Rydberg blockade on a line of 40, at detuning Δ = 6

40 atoms are numbered along a line, and neighbours are blockaded. No such pair may be doubly excited. In units of half the Rabi frequency, H = −Σ σˣᵢ − Δk on the allowed configurations, where k counts excited atoms and Δ = 6. Bound the lowest energy E₀.

Bounds, including those on Hψ/ψ, ⟨k⟩ and the cliques' levels, are rounded outwards (lower ones down, upper ones up). Widths come from the printed bounds.

Keeping the blockade only inside the cliques {1,2}, {3,4}, {5,6}, {7,8}, {9,10}, {11,12}, {13,14}, {15,16}, {17,18}, {19,20}, {21,22}, {23,24}, {25,26}, {27,28}, {29,30}, {31,32}, {33,34}, {35,36}, {37,38}, {39,40} enlarges the space, which can only lower the energy. Each clique is then a superatom whose drive grows as √size, with lowest level −(6 + √(36 + 4×2))/2 > −6.317, so E₀ ≥ −20×6.317 = −126.34. Keeping it inside the larger parts {1…20} and {21…40}, with 17,711 and 17,711 states, certified diagonalization gives E₀ ≥ −61.929 − 61.929 = −123.858.

Off-diagonal elements are ≤ 0, so E₀ ≥ min Hψ/ψ for any ψ > 0 (Barta). The N(k) configurations with k excitations leave at most F(k) atoms free to be excited. Take ψ = 3.1ᵏ. Then Hψ/ψ (last column) is lowest for an excited set that leaves the most free:
k | N | F | −k/3.1 − 6k − 3.1F ≥
0 | 1 | 40 | −124
1 | 40 | 38 | −124.13
2 | 741 | 36 | −124.25
3 | 8436 | 34 | −124.37
4 | 66,045 | 32 | −124.5
5 | 376,992 | 30 | −124.62
6 | 1,623,160 | 28 | −124.74
7 | 5,379,616 | 26 | −124.86
8 | 13,884,156 | 24 | −124.99
9 | 28,048,800 | 22 | −125.11
10 | 44,352,165 | 20 | −125.23
11 | 54,627,300 | 18 | −125.35
12 | 51,895,935 | 16 | −125.48
13 | 37,442,160 | 14 | −125.6
14 | 20,058,300 | 12 | −125.72
15 | 7,726,160 | 10 | −125.84
16 | 2,042,975 | 8 | −125.97
17 | 346,104 | 6 | −126.09
18 | 33,649 | 4 | −126.21
19 | 1540 | 2 | −126.33
20 | 21 | 0 | −126.46
So this ψ gives E₀ ≥ −126.46. From above, ψ = 20ᵏ weights the rows by N×400ᵏ, mostly k = 19 (15.4%) and k = 20 (83.8%). The unrounded weights give ⟨k⟩ ≥ 19.828, so E₀ ≤ −(6 + 2/20)⟨k⟩ ≤ −120.95.

Now let ψ be any function of k. Barta gives E₀ ≥ −126.34 if every ratio r(k) = ψ(k+1)/ψ(k) has F(k)r(k) ≤ 126.34 − 6k − k/r(k−1). Rounding each down:
  r(0) = 126.34/40 → 3.158
  r(1) = (126.34 − 6 − 1/3.158)/38 → 3.158
  r(2) = (126.34 − 12 − 2/3.158)/36 → 3.158
  r(3) = (126.34 − 18 − 3/3.158)/34 → 3.158
  then 3.158, 3.158, 3.158, 3.158, 3.158, 3.158, 3.158, 3.158, 3.158, 3.158, 3.158, 3.159, 3.159, 3.159, 3.16, 3.163
and finally 126.34 − 120 − 20/3.163 ≈ 0.017 ≥ 0. This is a tridiagonal eigenproblem with squared off-diagonals (k+1)F(k) = 40, 76, 108, 136, 160, 180, 196, 208, 216, 220, 220, 216, 208, 196, 180, 160, 136, 108, 76, 40. Rayleigh's upper bound replaces F(k) by its mean (k+1)N(k+1)/N(k), giving 40, 74.1, 102, 125, 143, 155, 162, 165, 164, 158, 149, 137, 122, 105, 86.7, 67.7, 49.0, 31.5, 16.5, 5.45.

Barta's and Rayleigh's bounds, each optimized separately, with parameters counted after symmetry and widths relative to the 0.99 that driving provably gains below −120:
  ψ(k), from the two tridiagonal eigenvalues (20 parameters): [−126.34, −120.99], 540%
The larger parts do better from below, and narrow that to [−123.858, −120.99], 290%.

Elsewhere ψ(k) gives [−8.99, −8.64] at Δ = −4, [−28.29, −24.25] at Δ = 0, [−54.65, −46.50] at Δ = 2 and [−402.00, −400.27] at Δ = 20. For large Δ the ends approach −20Δ − 40/Δ and −20Δ − 5.45/Δ.